The equation of state of the Hubbard model on a chain with triangles, four-rings, pentagons and four sites per cell

Spin-½ electrons move on an infinite one-dimensional lattice with sites A, B, C and D in each cell. Each cell's bonds, with the far end's cell offset in brackets, are of five types:
  α: A–B
  β: A–C, A–D
  γ: C–D
  δ: A–C(1), D–A(1)
  ζ: B–B(1)
Coordination numbers are 5 for A, and 3 for B, C and D.

  H = −Σ_bonds t T_ij + Σ_sites U d_i,

with T_ij = Σ_σ (c†_iσ c_jσ + h.c.), n_i = n_i↑ + n_i↓ and d_i = n_i↑ n_i↓. Here t = 1 and U = 3. Let e(n) be the ground-state energy per site at n electrons per site. What do bounds on it prove about the chemical potential, the charge gap at n = 5/4 and phase separation?

Bounds are rounded outwards (lower ones down, upper ones up), and the lines' intercepts down. Percentages come from the printed numbers.

Lower bounds come from Anderson's argument. In a symmetry-averaged state equivalent terms have equal means, so one cell of H − μ Σ n_i has the same mean as any cluster operator h with the same total coefficient for each type of term. That mean is at least the lowest level of h over all particle numbers, or the sum of these if several clusters share h. The equivalent sites are C ~ D. The coefficients are optimized on the sites A0 B0 C0 D0 (I) and A0 B0 B1 C1 (II), and then on A0 B0 C0 D0 A1 B1 C1 D1, there with T_ij and S_i·S_j allowed on further pairs (S_i the spin at i), in 6 s a point. Sites are named by position, so B1 is site B of cell 1. Upper bounds are from matrix-product states of bond dimension up to 56. The gap between the two is given relative to the energy that the upper bound gains over uncorrelated sites, filled at random so as to minimize just the on-site terms.

At n = 5/4, with sites numbered from 1 as listed, the coefficients on four sites, at μ = 4, round to
  h on I = −2(T_13 + T_14)/2 − T_34 + 0.32 d_1 + 0.05(d_3 + d_4)/2 − 1.11 n_1 − 2.02(n_3 + n_4)/2.
  h on II = −T_12 − 2 T_14 − T_23 + 2.68 d_1 + 2.88 d_2 + 0.12 d_3 + 5.95 d_4 − 2.89 n_1 − 3.26 n_2 − 0.74 n_3 − 5.98 n_4.
With 0, 1, 2, … electrons the lowest levels are about 0.00, −3.04, −6.046, −6.051, −6.053, −6.053, −6.053, −6.038, −5.89 on I; 0.00, −7.02, −11.97, −15.25, −17.22, −17.410, −17.412, −16.23, −14.11 on II. The proved minima give e ≥ [−6.0528 − 17.4123 + 4 × 5]/4 ≥ −0.867. A separate certificate, not shown, has less rounded coefficients, and its own minima over all particle numbers give −0.866.

The table's other lower bounds, including all those on 8 sites, come from separate certificates that are not shown. Unless stated otherwise, what follows uses the better lower bound in each row. Each certificate holds at every density, as a line of slope μ below e(n).
n | lower bound, 4 sites | lower bound, 8 sites | upper bound | uncorrelated sites | gap | the better bound's line
1/4 | −0.911 | −0.872 | −0.761 | 0 | 15% | −0.136 − 2.944n
1/2 | −1.658 | −1.218 | −1.090 | 0 | 12% | −0.827 − 0.782n
3/4 | −1.931 | −1.357 | −1.139 | 0 | 19% | −1.321 − 0.049n
1 | −1.708 | −1.206 | −0.951 | 0 | 27% | −2.629 + 1.423n
5/4 | −0.866 | −0.658 | −0.366 | 0.750 | 26% | −4.578 + 3.136n
3/2 | 0.191 | 0.371 | 0.459 | 1.500 | 8.5% | −6.691 + 4.708n
7/4 | 1.519 | 1.620 | 1.650 | 2.250 | 5.0% | −7.855 + 5.414n
Exactly, e(0) = 0 and e(2) = 3.

Since e is convex, its slopes on either side of n lie between those of any chords to a lower and a higher density. The best chords give:
  n = 1/4: μ ≥ (−0.872 − 0)/0.25 ≥ −3.49 and μ ≤ (−1.090 + 0.872)/0.25 ≤ −0.87
  n = 1/2: μ ≥ (−1.218 + 0.761)/0.25 ≥ −1.83 and μ ≤ (−1.139 + 1.218)/0.25 ≤ 0.32
  n = 3/4: μ ≥ (−1.357 + 1.090)/0.25 ≥ −1.07 and μ ≤ (−0.951 + 1.357)/0.25 ≤ 1.63
  n = 1: μ ≥ (−1.206 + 1.090)/0.5 ≥ −0.24 and μ ≤ (0.459 + 1.206)/0.5 ≤ 3.33
  n = 5/4: μ ≥ (−0.658 + 0.951)/0.25 ≥ 1.17 and μ ≤ (0.459 + 0.658)/0.25 ≤ 4.47
  n = 3/2: μ ≥ (0.371 + 0.366)/0.25 ≥ 2.94 and μ ≤ (1.650 − 0.371)/0.25 ≤ 5.12
  n = 7/4: μ ≥ (1.620 − 0.459)/0.25 ≥ 4.64 and μ ≤ (3 − 1.620)/0.25 ≤ 5.52
The charge gap at n = 5/4, the jump of the slope, is at most 4.47 − 1.17 = 3.3. Chords cannot show that it is positive.

If two densities coexist, e is linear between them. That rules out these pairs, and any that enclose them:
  0 and 1/2: mixed with weights 1/2 and 1/2, they have energy at least −0.609, but e(1/4) ≤ −0.761;
  1/4 and 1: mixed with weights 2/3 and 1/3, they have energy at least −0.984, but e(1/2) ≤ −1.090;
  1/2 and 5/4: mixed with weights 2/3 and 1/3, they have energy at least −1.032, but e(3/4) ≤ −1.139;
  3/4 and 3/2: mixed with weights 2/3 and 1/3, they have energy at least −0.781, but e(1) ≤ −0.951;
  5/4 and 7/4: mixed with weights 1/2 and 1/2, they have energy at least 0.481, but e(3/2) ≤ 0.459;
  3/2 and 2: mixed with weights 1/2 and 1/2, they have energy at least 1.685, but e(7/4) ≤ 1.650.

At a given μ the density minimizes e − μn. A line a + sn and a trial value Φ of e − μn then require a + (s − μ)n ≤ Φ.
  At μ = −1.5 the state with n = 1/4 reaches −0.386, so n ≥ (−0.386 + 0.136)/(−2.944 + 1.5) ≥ 0.17 and n ≤ (−0.386 + 0.827)/(−0.782 + 1.5) ≤ 0.62.
  At μ = 0.5 the state with n = 3/4 reaches −1.514, so n ≥ (−1.514 + 0.827)/(−0.782 − 0.5) ≥ 0.53 and n ≤ (−1.514 + 4.578)/(3.136 − 0.5) ≤ 1.17.
  At μ = 2 the state with n = 1 reaches −2.951, so n ≥ (−2.951 + 1.321)/(−0.049 − 2) ≥ 0.79 and n ≤ (−2.951 + 6.691)/(4.708 − 2) ≤ 1.39.
  At μ = 3.5 the state with n = 3/2 reaches −4.791, so n ≥ (−4.791 + 2.629)/(1.423 − 3.5) ≥ 1.04 and n ≤ (−4.791 + 6.691)/(4.708 − 3.5) ≤ 1.58.